Diffusion coefficient of an exclusion process with longer or concerted jumps

Each site of an infinite chain is empty (0) or holds a particle (1). Strings of adjacent sites change at these rates:
0100 ⇌ 0010: 2 both ways
110 ⇌ 011: 1/2 both ways
1110 ⇌ 0111: 1 both ways
In equilibrium the sites are independent, and 0, 1 have probabilities 1/3, 2/3. Particles are conserved, so there is no gap: if nothing else is conserved, hydrodynamics predicts that a wave of small wave number k relaxes at the rate Dk². Bound the Green–Kubo coefficient D.

Bounds are rounded outwards (lower ones down, upper ones up). Percentages come from the printed bounds, and the one after “at least” is rounded down.

The density is 2/3, and the particle number's variance per site is χ = 2/9. By the Varadhan–Spohn formula, Dχ is the infimum of ΣPc(d + δG)². The sum is over the forward moves, of probability P, rate c and particle displacement d, and δG is the change in any weighted count G of local patterns. G = 0 gives Dχ ≤ (2/81)(2) + (4/27)(1/2)(4) + (8/81)(9) = 100/81, so D ≤ 50/9.

Upper bounds. Let N count a pattern, with * for any site. Scaling one count optimally removes b²/A, where b = ΣPc·d·δG and A = ΣPc·δG². For G = N(1*11) − N(11*1), the flux Pc, in units of 1/59049, splits by (d, δG) as (1, 0): 900, (1, 1): 1440, (1, 2): 576, (2, −2): 24, (2, −1): 552, (2, 0): 3222, (2, 1): 552, (2, 2): 24, (3, −2): 32, (3, −1): 736, (3, 0): 4296, (3, 1): 736, (3, 2): 32. The distinct gains from a pattern of up to 4 sites that contains no 0, alone or less its mirror image:
G | b | A | D ≤
N(1*11) | 16/729 | 1064/6561 | 5.543
N(1*11) − N(11*1) | 32/729 | 752/6561 | 5.480

Lower bounds. Take other reversible rates a, of either sign, on the same moves, such that forward minus backward rates in a window equal h(window less its last site) − h(window less its first). Then ΣPa·δG = 0 for every G, and Cauchy–Schwarz gives Dχ ≥ (ΣPad)²/Σ(Pa²/c).
With each rule padded to 4 sites (an odd extra site goes on the right), take a = 1 for 1100→0110, 1 for 1101→0111, 3 for 1110→0111, and otherwise 0. Then h = [11*] + 3[111], where brackets test a pattern. So Dχ ≥ (32/27)²/(32/27), and D ≥ 16/3.
With each rule padded to 6 sites (an odd extra site goes on the right), take a = 1 for 001000→000100, 1 for 001001→000101, 1 for 101000→100100, 1 for 101001→100101, 4 for 011000→001100, 4 for 011001→001101, 3 for 011010→001110, 3 for 011011→001111, 3 for 111000→101100, 3 for 111001→101101, 3 for 111010→101110, 3 for 111011→101111, 11 for 011100→001110, 10 for 011101→001111, 10 for 111100→101110, 9 for 111101→101111. Then h = [**1**] − [**11*] + [*1*1*] + 3[*11**] + 10[*111*] − [*1111] + [1*11*] − [111**] + [111*1] − [1111*]. So Dχ ≥ (926/243)²/(8881/729), and D ≥ 5.363.

Optimizing over all patterns, or all such rates, within a window:
sites | independent choices of a | D ≥ | D ≤ | seconds
2 | – | – | 5.556 | <0.01
3 | – | – | 5.556 | <0.01
4 | 2 | 5.333 | 5.480 | 0.01
5 | – | – | 5.468 | 0.02
6 | 4 | 5.368 | 5.458 | 0.09
7 | – | – | 5.453 | 0.5
8 | 10 | 5.395 | 5.450 | 2
10 | 32 | 5.417 | – | 2

So 5.417 ≤ D ≤ 5.450, a width of 0.61% of the upper bound. The uncorrelated estimate G = 0 is too high by at least 1.9%. With the same rates at other densities (a on 8 sites, G on 7):
density | bound from G = 0 | D ≥ | D ≤
2/11 | 2.000 | 1.752 | 1.881
2/5 | 2.960 | 2.602 | 2.757
6/7 | 8.368 | 8.333 | 8.345
18/19 | 9.978 | 9.972 | 9.975